Free energy of the spin-½ Ising antiferromagnet in a tilted field on the hyperoctagon lattice with two types of bond at T = 3/2

The infinite hyperoctagon lattice has sites A, B, C and D in each cell (x,y,z). With a bare letter meaning cell 0, the bonds of type 1 are the translates of A–B, A–C(1,0,0) and A–D(0,0,−1); those of type 2 are the translates of B–C, B–D and C–D(0,1,0). Each site has Pauli matrices X, Y, Z, and H is the sum of ZᵢZⱼ over bonds of type 1, (1/2) ZᵢZⱼ over bonds of type 2 and −Xᵢ − Zᵢ over sites. Bound f = −T ln tr e^(−H/T) per site.

Bounds are rounded outwards (lower ones down, upper ones up). Gaps and their scale Δ come from the printed numbers, and Δ is rounded up.

Cover the lattice with copies of a tile of N sites. The product of their Gibbs states gives Nf ≤ −T ln tr e^(−H_tile/T) + ⟨cut bonds⟩ (Gibbs–Bogoliubov). For a lower bound, put bonds related by H's symmetries in one class, and divide each coupling in the tile by the share of its class that the tiles keep. H is then the mean of that tiling's symmetric images, and as f is concave in H, Nf is at least the scaled tile's free energy.

The tile 1 = D(0,0,−1), 2 = A, 3 = B, 4 = C(1,0,0) has these levels.
−6.036, −4.020, −2.604 (×2), −1.972, −1.381, −1 (×2), 0.110 (×2), 0.222, 1.739, 3.494 (×2), 3.600, 7.847
With them unrounded, the trace is e^(4.02) + e^(2.68) + 2e^(1.74) + e^(1.31) + e^(0.92) + … ≈ 95.304, and the cut bonds add 0.4047, so f ≤ −1.6077. It lacks a class of bond, and so gives no lower bound.

These are the bounds from the tiles found to keep the most squared coupling, with times that leave out that search.
N | bonds kept | f ≥ | f ≤ | time
4 | 3 of 6 | – | −1.6077 | <0.01 s
8 | 7 of 12 | −1.8627 | −1.6292 | 0.07 s

Now order the sites by z, then y, then x, then letter. Give each a shield, a few earlier sites, and let h be its bonds to earlier sites plus its field. By strong subadditivity, f is at least the mean over sites of ⟨h⟩ − T[S(site and shield) − S(shield)]. Each term alone is at least −T ln λmax(R), where R is e^(−h/T) traced over the site.
A has the earlier neighbour D(0,0,−1), and R has eigenvalues 2.461, 4.665. Its shield then grows by A(−1,0,0), C(0,−1,0).
B has the earlier neighbour A, and R has eigenvalues 2.461, 4.665. Its shield then grows by A(−1,0,0), C(0,−1,0).
C has the earlier neighbours B, A(−1,0,0), and R has eigenvalues 2.582 (×2), 3.627, 6.186. Its shield then grows by D(0,1,−1).
D has the earlier neighbours B, C(0,−1,0), and R has eigenvalues 2.461, 2.957 (×2), 4.665. Its shield then grows by D(−1,0,0).
So −(3/8) ln(4.665 × 4.665 × 6.186 × 4.665) gives f ≥ −2.42. The Markov entropy decomposition instead minimizes that mean over density matrices that agree wherever their images under H's symmetries overlap, with shields grown to k sites. Its gap to the best tiling's f ≤ −1.6292 is given relative to Δ = 0.659, the most that the best lower bound lets f lie below −T ln 2.
k | unknown averages | f ≥ | gap/Δ | time
1 | 46 | −1.7383 | 17% | 0.1 s
2 | 83 | −1.7135 | 13% | 0.1 s
3 | 434 | −1.6984 | 11% | 0.8 s

These are some uncertified averages in the density matrices that attain those bounds, with a dash where none of them holds the sites.
average | k = 1 | k = 2 | k = 3
⟨ZZ⟩ on A, B | −0.459 | −0.464 | −0.462
⟨ZZ⟩ on B, C | −0.372 | −0.270 | −0.199
⟨X⟩ on A | 0.430 | 0.445 | 0.442
⟨Z⟩ on A | 0.075 | 0.033 | 0.016
⟨X⟩ on B | 0.463 | 0.470 | 0.482
⟨Z⟩ on B | 0.211 | 0.238 | 0.253
⟨ZZ⟩ on A, A(−1,0,0) | – | −0.391 | −0.357
⟨ZZ⟩ on D(0,0,−1), A(−1,0,0) | – | 0.650 | 0.575
⟨ZZ⟩ on B, A(−1,0,0) | 0.756 | 0.295 | 0.274

For comparison, the high-temperature series −T ln 2 − (47/32)T⁻¹ + (9/8)T⁻² − (749/768)T⁻³ is no bound. It is set beside the bounds on f here.
T | k = 2 ≥ | tiles ≤ | series
6 | −4.385 | −4.363 | −4.377
3 | −2.487 | −2.444 | −2.480
3/2 | −1.714 | −1.629 | −1.808
3/4 | −1.484 | −1.342 | −2.790
3/8 | −1.445 | −1.272 | −14.670